Two-sided bounds on the ionization energies of GaH₃

GaH₃ is trigonal planar, in the yz plane with one bond along z. It has Ga–H = 1.57 Å. Ĥ is the Coulomb Hamiltonian of 6 electrons (28 more are frozen) in 7 orbitals: 5a₁′² 4e′⁴ of Hartree–Fock (RHF) in cc-pVDZ, and the 4 virtual combinations closest to the STO-3G space. Its rounded integrals define a finite-basis problem, not the continuum one. Energies are in eV, with totals counted from E(RHF) = −1924.928 Eh. The Fock levels are 5a₁′ −16.31 (57% on Ga), 4e′ −11.62 (60% on H), 3a₂″ 3.56 (100% on Ga), 6a₁′ 9.22 (57% on H) and 5e′ 13.71 (61% on Ga). Percentages are uncertified weights of orbitals on sets of like atoms and, below, of vectors in excitations i → a of the RHF determinant (only the largest are listed).

ψ is the lowest of 152 ¹A₁ states (in C₂v). Bound the vertical ionization energies I₁ ≤ I₂ ≤ …, counted within each symmetry, to ²B₂ states of GaH₃⁺ in the same orbitals, with trial spaces of up to n + 1 holes and n particles (1h, 2h1p, …) and sharp floors under higher levels. Bounds are rounded outwards. Widths are taken from the printed bounds; other table entries, intermediate steps and diagnostics use unrounded values.

As exceptions, the intervals for I + ε and comparisons between bounds come from the printed numbers. In the tables, the Ritz value θ₁ is an upper bound, and so is rounded up.

A converged Temple bound fixes ψ's energy at −1.1049. Counted from there, Ritz values θ_j are upper bounds on I_j. Let W be the Gram matrix of their residuals, with W₁₁ = σ₁². Let β_m be level m + 1, rounded down after an untimed diagonalization and proved by a Cholesky factorization, so that I_(m+1) ≥ β_m. If θ_m < β_m, the eigenvalues of the m×m matrix θ_j δ_jk − W_jk/√((β_m − θ_j)(β_m − θ_k)) are lower bounds on I₁ to I_m (Lehmann; Temple for m = 1).

²B₂ has 136 states, beginning with 92% 4e′ hole, 57% 4e′² → 6a₁′, 62% 4e′² → 6a₁′ and 44% 4e′² → 5e′, and β₁ = 21.60, β₂ = 23.57 and β₃ = 24.91. The bare 4e′ hole has θ = 11.621 + 1.105, and 39% of its variance is from 2h1p terms; its largest part is 17% 5a₁′ 4e′² → 6a₁′ 5e′. At 3h2p, θ₁ = 11.173, θ₂ = 22.008, W₁₁ = 2.266, W₂₂ = 11.89 and |W₁₂| = 2.057. Temple gives I₁ ≥ 11.173 − 2.266/(21.60 − 11.173) ≈ 10.95. For m = 2 the diagonal is 11.173 − 2.266/12.397 = 10.99 and 22.008 − 11.89/1.562 = 14.40, and the coupling 2.057/√(12.397×1.562) = 0.467, so I₁ ≥ 10.92 and I₂ ≥ 14.46.
space | size | ms | θ₁ | σ₁ | I₁ ≥ (m = 1) | I₁ ≥ (m = 2) | I₁ ≥ (m = 3) | I₂ without β₁
1h | 1 | 0.5 | 12.73 | 6.06 | 8.58 | – | – | –
2h1p | 14 | 0.7 | 11.89 | 4.82 | 9.49 | −7.68 | −41.75 | [10.06, 22.83]
3h2p | 55 | 1 | 11.18 | 1.51 | 10.95 | 10.92 | 10.99 | [15.30, 22.01]
4h3p | 105 | 2 | 11.132 | 0.702 | 11.084 | 11.092 | 11.096 | [21.41, 21.63]
5h4p | 131 | 2 | 11.1239 | 0.110 | 11.1227 | 11.1229 | 11.1230 | [21.6003, 21.6061]
At 5h4p, m = 3 is 1.3 times as tight as Temple. At 2h1p, m = 3 is 22 times looser than Temple.

The best bounds, including those from β, compare with Koopmans' theorem (ε is the Fock level, as rounded) as follows, for the distinct tabulated levels enclosed to within 2 eV:
state | largest part | I | width/I | Koopmans' −ε | I + ε
1 ²B₂ | 92% 4e′ hole | [11.1230, 11.1239] | 0.0081% | 11.62 | [−0.4970, −0.4961]
2 ²B₂ | 57% 4e′² → 6a₁′ | [21.6003, 21.6061] | 0.027% | – | –